A sum of squares for the transverse-field Ising model on an infinite stub chain

Each site has a spin ½ with Pauli matrices X, Y, Z, and a string is a product of these. H is the sum of h over all shifts of the site numbers by multiples of 3. Enclose the ground-state energy per cell, e₀, for
  (a) h = −Z₁Z₂ − Z₁Z₃ − Z₃Z₄ − 2X₁ − 2X₂ − 4X₃
  (b) h = −3Z₁Z₂ − 3Z₁Z₃ − 3Z₃Z₄ − 4X₁ − 4X₂ − 4X₃

Bounds are rounded outwards (lower ones down, upper ones up). Unless stated otherwise, percentages come from the rounded numbers as printed.

(a) Giving each term its own lowest eigenvalue, e₀ ≥ −11. The aim is to write the energy as a constant plus squares A†A, whose means cannot be negative. H is unchanged by shifts. Average the ground state over them, and write ≃ between operators that then have equal means. In A†A, two strings with real coefficients leave a cross term only if they commute, and a relative factor i reverses that. Take
  A₁ = 9 − 2Z₁Z₃ − 2Z₃Z₄ − 8X₃
    A₁² = 153 − 36Z₁Z₃ − 36Z₃Z₄ − 144X₃ + 8Z₁Z₄
  A₂ = 8 − 8X₄ − 2iZ₄Y₅ − Z₁Z₄
    A₂†A₂ = 133 − 128X₄ − 16Z₁Z₄ + 32Y₄Y₅ ≃ 133 − 128X₁ − 16Z₁Z₄ + 32Y₁Y₂
  A₃ = 9 − 4Z₁Z₂ − 8X₂ + 2iY₁Z₂
    A₃†A₃ = 165 − 72Z₁Z₂ − 144X₂ − 16X₁ − 32Y₁Y₂
Let W = 2A₁² + A₂†A₂ + A₃†A₃, and compare it with the energy term by term:
operator | coefficient in W | in 72h
Z₁Z₂ | −72 | −72
Z₁Z₃ | 2·(−36) = −72 | −72
Z₃Z₄ | 2·(−36) = −72 | −72
X₁ | −128 − 16 = −144 | −144
X₂ | −144 | −144
X₃ | 2·(−144) = −288 | −288
Z₁Z₄ | 2·8 − 16 = 0 | 0
Y₁Y₂ | 32 − 32 = 0 | 0
1 | 2·153 + 133 + 165 = 604 | 0
So 72h ≃ W − 604. As ⟨W⟩ ≥ 0, e₀ ≥ −151/18 ≥ −8.3889.

For an upper bound, start from the state with X₁ = X₂ = X₃ = 1, repeated every three sites. With c = cos θ and s = sin θ, U = exp(iθG/2) has U†PU = cP + i·sPG if P anticommutes with G. Apply U, with all its repeats, in turn for
  G = Y₁Z₂, c₁ = 24/25, s₁ = 7/25
  G = Y₃Z₄, c₂ = 40/41, s₂ = 9/41
  G = Z₁Y₃, c₃ = 40/41, s₃ = 9/41
Only products of the fixed strings have nonzero means in the starting state, so ⟨Z₁Z₂⟩ = s₁ = 7/25, ⟨Z₁Z₃⟩ = c₂s₃ = 360/1681, ⟨Z₃Z₄⟩ = s₂c₃ = 360/1681, ⟨X₁⟩ = c₁c₂c₃ = 1536/1681, ⟨X₂⟩ = c₁ = 24/25, ⟨X₃⟩ = c₂c₃ = 1600/1681. This gives ⟨h⟩ = −7/25 − 360/1681 − 360/1681 − 2·(1536/1681) − 2·(24/25) − 4·(1600/1681) ≤ −8.2630.

Hence −8.3889 ≤ e₀ ≤ −8.2630, a gap of 1.5% of the trial energy's depth below the spectrum's mean (at 0). A ring of 12 sites gives −8.295 (uncertified). Of the unrounded lower bound's slack in that ring, in shares rounded to add up, the squares in turn hold 36%, 61%, 3%.

(b) Term by term, e₀ ≥ −21. Average as before. Take
  A₁ = 3 − 6Z₁Z₃ + 5iZ₁Y₃ − iZ₃Y₄ + 2Z₁Z₄
    A₁†A₁ = 75 − 36Z₁Z₃ + 12Z₁Z₄ − 60X₃ − 24Z₃Z₄ − 4Z₁Z₃X₄
  A₂ = 6 − 6X₄ − 4iZ₃Y₄ − 2iZ₄Y₅ − Z₁Z₄
    A₂†A₂ = 93 − 72X₄ − 12Z₁Z₄ − 48Z₃Z₄ + 24Y₄Y₅ + 8Z₁Z₃X₄ ≃ 93 − 72X₁ − 12Z₁Z₄ − 48Z₃Z₄ + 24Y₁Y₂ + 8Z₁Z₃X₄
  A₃ = 3Z₁ − 5Z₂ − iY₁ + 4iY₂
    A₃†A₃ = 51 − 30Z₁Z₂ − 6X₁ − 40X₂ − 8Y₁Y₂
  A₄ = 6Z₁ − 3Z₃ − 2Z₄ − 5iY₁
    A₄†A₄ = 74 − 36Z₁Z₃ − 24Z₁Z₄ − 60X₁ + 12Z₃Z₄
Let W = 4A₁†A₁ + 2A₂†A₂ + 6A₃†A₃ + A₄†A₄:
operator | in W | in 60h
Z₁Z₂ | 6·(−30) = −180 | −180
Z₁Z₃ | 4·(−36) − 36 = −180 | −180
Z₃Z₄ | 4·(−24) + 2·(−48) + 12 = −180 | −180
X₁ | 2·(−72) + 6·(−6) − 60 = −240 | −240
X₂ | 6·(−40) = −240 | −240
X₃ | 4·(−60) = −240 | −240
Z₁Z₄ | 4·12 + 2·(−12) − 24 = 0 | 0
Z₁Z₃X₄ | 4·(−4) + 2·8 = 0 | 0
Y₁Y₂ | 2·24 + 6·(−8) = 0 | 0
1 | 4·75 + 2·93 + 6·51 + 74 = 866 | 0
So 60h ≃ W − 866. Thus e₀ ≥ −433/30 ≥ −14.4334.

For an upper bound, start from the state with X₁ = X₂ = X₃ = 1, repeated every three sites. Apply U, with all its repeats, in turn for
  G = Z₃Y₄, c₁ = 12/13, s₁ = 5/13
  G = Z₁Y₂, c₂ = 12/13, s₂ = 5/13
  G = Z₁Y₃, c₃ = 24/25, s₃ = 7/25
Then ⟨Z₁Z₂⟩ = s₂ = 5/13, ⟨Z₁Z₃⟩ = c₁s₃ = 84/325, ⟨Z₃Z₄⟩ = s₁c₃ = 24/65, ⟨X₁⟩ = c₁c₂c₃ = 3456/4225, ⟨X₂⟩ = c₂ = 12/13, ⟨X₃⟩ = c₁c₃ = 288/325. This gives ⟨h⟩ = −3·(5/13) − 3·(84/325) − 3·(24/65) − 4·(3456/4225) − 4·(12/13) − 4·(288/325) ≤ −13.5457.

Hence −14.4334 ≤ e₀ ≤ −13.5457, a gap of 6.6% of the trial energy's depth below the spectrum's mean (at 0). A ring of 12 sites gives −13.833. The squares hold 21%, 50%, 2%, 27%.